Two protons and three neutrons in the 0d5/2 shell with an attraction in J = 5 pairs alone: bounds on the lowest I = 5/2, T = 1/2 level

Two protons and three neutrons occupy one j = 5/2 orbit, a finite basis of 12 states. In MeV,
H = −n₅,
where n_J counts the pairs of angular momentum J = 0, …, 5 (isospin 1 for even J, 0 for odd). The lowest level thus has as many J = 5 pairs as its quantum numbers permit. Bound E, the lowest of the four levels with total spin I = 5/2 and isospin T = 1/2.

Bounds are rounded outwards (lower ones down, upper ones up). Gaps and percentages come from the printed numbers.

⟨H⟩ depends only on the mean n_J ≥ 0, so minimizing it under any conditions that every state obeys bounds E from below. There are 5·4/2 = 10 pairs, so E ≥ 10·(−1) = −10. Written as a sum over pairs, T² fixes Y = n₀ + n₂ + n₄ at T(T + 1)/2 + 3·5·3/8 = 6. Likewise I² fixes X = 2 n₁ + 6 n₂ + 12 n₃ + 20 n₄ + 30 n₅ at I(I + 1) + 5·3·j(j + 1) = 35/4 + 525/4 = 140. These sum rules give −4.00, at n₀ = 8/3, n₂ = 10/3 and n₅ = 4.

The square of the rank-k multipole operator (k = 2, …, 5) can't be negative. Recoupled into pairs, it is G_k = 5 + 2 Σ R_k(J) n_J ≥ 0, with R_k(J) = −6(−1)^J{5/2 5/2 J; 5/2 5/2 k} (a 6j symbol). The isovector one (k ≥ 1) is G′_k = 15 + 2 (Σ_(J even) − 3 Σ_(J odd)) R_k(J) n_J ≥ 0. The SO(5) quasi-spin Casimir gives n₀ = [(5 − v)(13 − v)/4 + t(t + 1) − 3/4]/6 at seniority v and reduced isospin t. State counting allows (v, t) = (1, 1/2), (3, 1/2) and (5, 1/2), with n₀ = 2, 5/6 and 0, so n₀ ≤ 2.

Of these 10 inequalities the minimum violates three. Each step imposes the violated one that raises the bound most. Bounds come from the unrounded minima.
1. G′₁ = 15 − (70 n₀ − 186 n₁ + 46 n₂ − 66 n₃ − 10 n₄ + 150 n₅)/35 is −83/7 there. Imposing G′₁ ≥ 0 gives E ≥ −3.08, at n₁ ≈ 0.926, n₂ ≈ 5.29, n₄ ≈ 0.710 and n₅ ≈ 3.07. In its place, G₅ (which was −2.7) would give −3.64 and n₀ ≤ 2 would give −3.86.
2. G₄ = 5 + (42 n₀ − 6 n₁ − 21 n₂ + 19 n₃ − 7 n₄ + n₅)/21 is −0.645 there. Imposing G₄ ≥ 0 gains nothing, but moves the minimum to n₀ ≈ 0.196, n₁ ≈ 0.926, n₂ ≈ 5.01, n₄ ≈ 0.794 and n₅ ≈ 3.07.
Now all 10 hold. The linear program's multipliers give a certificate, in which no term after the first is negative in this sector. Using Σ n_J = 10,
H = −1377/448 + (5/14) n₃ + (5/64) G′₁ + (31/56) (Y − 6) − (1/112) (X − 140) ≥ −1377/448.
Leaving out one group at a time, the linear program falls to −3.64 without the G′_k, and can spare seniority, the even-rank G_k or the odd-rank G_k.

Trial states in this sector bound E from above. The one of seniority 1, with n_J ≈ 2.00, 0.57, 1.43, 1.33, 2.57, 2.10, gives E ≤ −2.09. One of greatest G₂, with n_J ≈ 1.61, 0.97, 2.24, 0.51, 2.15, 2.52, gives E ≤ −2.51. The best I = 5/2, T = 1/2 vector in 28 determinants (20 ms), with n_J ≈ 1.30, 0.98, 2.74, 0.46, 1.96, 2.56, gives E ≤ −2.56. The best vector's excess of 0.52 MeV over −3.08 comes from the certificate's terms (multiplier times value in the unrounded state), led by (5/64)·4.44 for G′₁ (67%) and (5/14)·0.456 for n₃ (31%). The other 2% is rounding.

For O of the form a†a†a† (T1) or a†a†a (T2), the three-body terms of O†O + OO† ≥ 0 cancel, which leaves 25 matrix conditions on the n_J, of size ≤ 6. Another minimum of the linear program violates ten, above all T2 at rank 7/2 and isospin 1/2. That one implies −77 n₀ + 230 n₁ − 23 n₂ + 186 n₃ + 36 n₄ − 55 n₅ ≥ 0, where step 2 has −58, and this cut alone gives −2.94. With all 25, a minimum (uncertified) has n_J ≈ 1.91, 1.01, 2.07, 0.26, 2.03, 2.73.
conditions | E ≥ | gap | time
sum rules | −4.00 | 144% | <1 ms
linear program | −3.08 | 52% | <1 ms
+ T1 | −2.98 | 42% | 10 ms
+ T2 | −2.74 | 18% | 30 ms
Gaps to the upper bound are shares of the 1 MeV spread of the pair energies. So −2.74 ≤ E ≤ −2.56 MeV, with the lower bound from the T2 row, whose own certificate isn't printed.

Nearby spins have these numbers of levels, two lower bounds and upper bound.
I | levels | linear program | + T1, T2 | E ≤
1/2 | 2 | −3.01 | −2.57 | −1.74
3/2 | 3 | −3.03 | −2.65 | −2.49
5/2 | 4 | −3.08 | −2.74 | −2.56
7/2 | 4 | −3.14 | −2.72 | −2.47
9/2 | 4 | −3.22 | −2.85 | −2.69
11/2 | 3 | −3.32 | −2.91 | −2.56
13/2 | 2 | −3.44 | −3.03 | −2.90
15/2 | 1 | −3.57 | −3.11 | −2.51
A further trial vector, of unrestricted spin, puts the lowest T = 1/2 level at or below −3.19. Run on all 9 possible spins, listed or not, the linear program leaves 9/2 ≤ I ≤ 17/2 for it, the least bound among the rest being −3.14 at I = 7/2. Adding T1 and T2 proves that I = 17/2, the least bound among the rest being −3.11 at I = 15/2.